A donor with 19 nuclei, in a field

An electron spin 1/2 has H = 60 Sᶻ + Σ A S·I (model values, MHz) with 1 × ⁷⁵As (I = 3/2, A = 12), 6 × ²⁹Si (I = 1/2, A = 2) and 12 × ²⁹Si (I = 1/2, A = 1). Bound the lowest energy E at M = Sᶻ + Σ Iᶻ = −8, 0 and 8.

Bounds are rounded outwards (lower ones down, upper ones up), and the pieces' minima and the coefficients in Hψ/ψ are rounded down. Gains and percentages come from the printed bounds.

A star of bonds has no sign problem, so by Perron–Frobenius each group's total spin K is maximal in the lowest state, K = (3/2, 3, 6). Give each a piece A S·K + βSᶻ − μm, with m = Sᶻ + Kᶻ. These sum to H − μM if Σβ = 60 + 2μ, and then E ≥ μM + the sum of their minima. Their lower Breit–Rabi levels are −A/4 − μm − ½√(A²(K+½)² + 2Aβm + β²), or AK/2 ± β/2 − μm in the stretched states m = ±(K+½). With μ = 0, β = (47, 9, 4) gives E ≥ −34.277 − 7.917 − 5.306 = −47.5 at every M.

Barta's bound is E ≥ min Hψ/ψ for any ψ > 0, with the off-diagonal elements made negative. View a group as 2K qubits with n up, and take ψ = Π zⁿ. To the diagonal energy, flip-flops add −Σ|A|z(2K − n)/2 with the electron up, and −Σ|A|n/(2z) with it down.

M = −8. The basis state Sᶻ = −1/2, Kᶻ = (3/2, −3, −6) gives E ≤ −(60 + 12×3/2 − 2×3 − 1×6)/2 = −33. With μ = −4.86 the minima are:
  A = 12, β = 45.76, at m = 0: −3 − ½√(24² + 45.76²) ≥ −28.836
  A = 2, β = 2.69, at m = −5/2: −0.5 − 12.15 − ½√(7² − 26.9 + 2.69²) ≥ −15.359
  A = 1, β = 1.83, at m = −13/2 (stretched): 3 − 0.915 − 31.59 ≥ −29.505
So E ≥ −28.836 − 15.359 − 29.505 + 38.88 = −34.82. With z = (2.99, 0.143, 0.0666), Hψ/ψ is at least:
  electron up, Σn = 2: −40.078 + 23.94n₁ + 1.143n₂ + 0.533n₃, least at (0, 0, 2): −39.012
  electron down, Σn = 3: −15 − 8.007n₁ − 7.994n₂ − 8.008n₃, least at (0, 0, 3): −39.024
So E ≥ −39.024 by Barta. Diagonalizing 16 states certifies [−34.80794, −34.80793], with ⟨Kᶻ⟩ ≈ (1.46, −2.99, −6.00).

M = 0. The basis state Sᶻ = −1/2, Kᶻ = (3/2, 3, −4) gives E ≤ −(60 + 12×3/2 + 2×3 − 1×4)/2 = −40. With μ = −0.6 the minima are:
  A = 12, β = 34.8, at m = 1: −3 + 0.6 − ½√(24² + 835.2 + 34.8²) ≥ −28.004
  A = 2, β = 8, at m = 5/2: −0.5 + 1.5 − ½√(7² + 80 + 8²) ≥ −5.947
  A = 1, β = 16, at m = −7/2: −0.25 − 2.1 − ½√(6.5² − 112 + 16²) ≥ −9.174
So E ≥ −28.004 − 5.947 − 9.174 = −43.125. With z = (2.76, 2.76, 2.76), Hψ/ψ is at least:
  electron up, Σn = 10: −67.8 + 22.56n₁ + 3.76n₂ + 1.88n₃, least at (0, 0, 10): −49
  electron down, Σn = 11: −15 − 8.174n₁ − 1.363n₂ − 0.682n₃, least at (3, 6, 2): −49.064
So E ≥ −49.064 by Barta. Diagonalizing 56 states certifies [−41.6306, −41.6305], with ⟨Kᶻ⟩ ≈ (1.47, 2.92, −3.91).

M = 8. The basis state Sᶻ = −1/2, Kᶻ = (3/2, 3, 4) gives E ≤ −(60 + 12×3/2 + 2×3 + 1×4)/2 = −44. With μ = −0.34 the minima are:
  A = 12, β = 41, at m = 1: −3 + 0.34 − ½√(24² + 984 + 41²) ≥ −31.125
  A = 2, β = 8, at m = 5/2: −0.5 + 0.85 − ½√(7² + 80 + 8²) ≥ −6.597
  A = 1, β = 10.32, at m = 7/2: −0.25 + 1.19 − ½√(6.5² + 72.24 + 10.32²) ≥ −6.493
So E ≥ −31.125 − 6.597 − 6.493 − 2.72 = −46.935. With z = (4.2, 30, 61), Hψ/ψ is at least:
  electron up, Σn = 18: −606.6 + 31.2n₁ + 31n₂ + 31n₃, least at (0, 6, 12): −48.6
  electron down, Σn = 19: −15 − 7.429n₁ − 1.034n₂ − 0.509n₃, least at (3, 6, 10): −48.581
So E ≥ −48.6 by Barta. Diagonalizing 16 states certifies [−45.47776, −45.47775], with ⟨Kᶻ⟩ ≈ (1.48, 2.97, 4.04).

Each bound's distance from the upper end of E's enclosure, relative to that end's gain below the basis state. The last two bounds optimize a log ψ that is quadratic in the n's:
M | gain | pieces | Barta | quadratic, lower | quadratic, upper
−8 | 1.80793 | 0.67% | 233% | −34.80803 (<0.01%) | −34.80791 (<0.01%)
0 | 1.6305 | 92% | 456% | −42.00 (23%) | −41.6276 (0.18%)
8 | 1.47775 | 98.6% | 211% | −45.577 (6.7%) | −45.47744 (0.021%)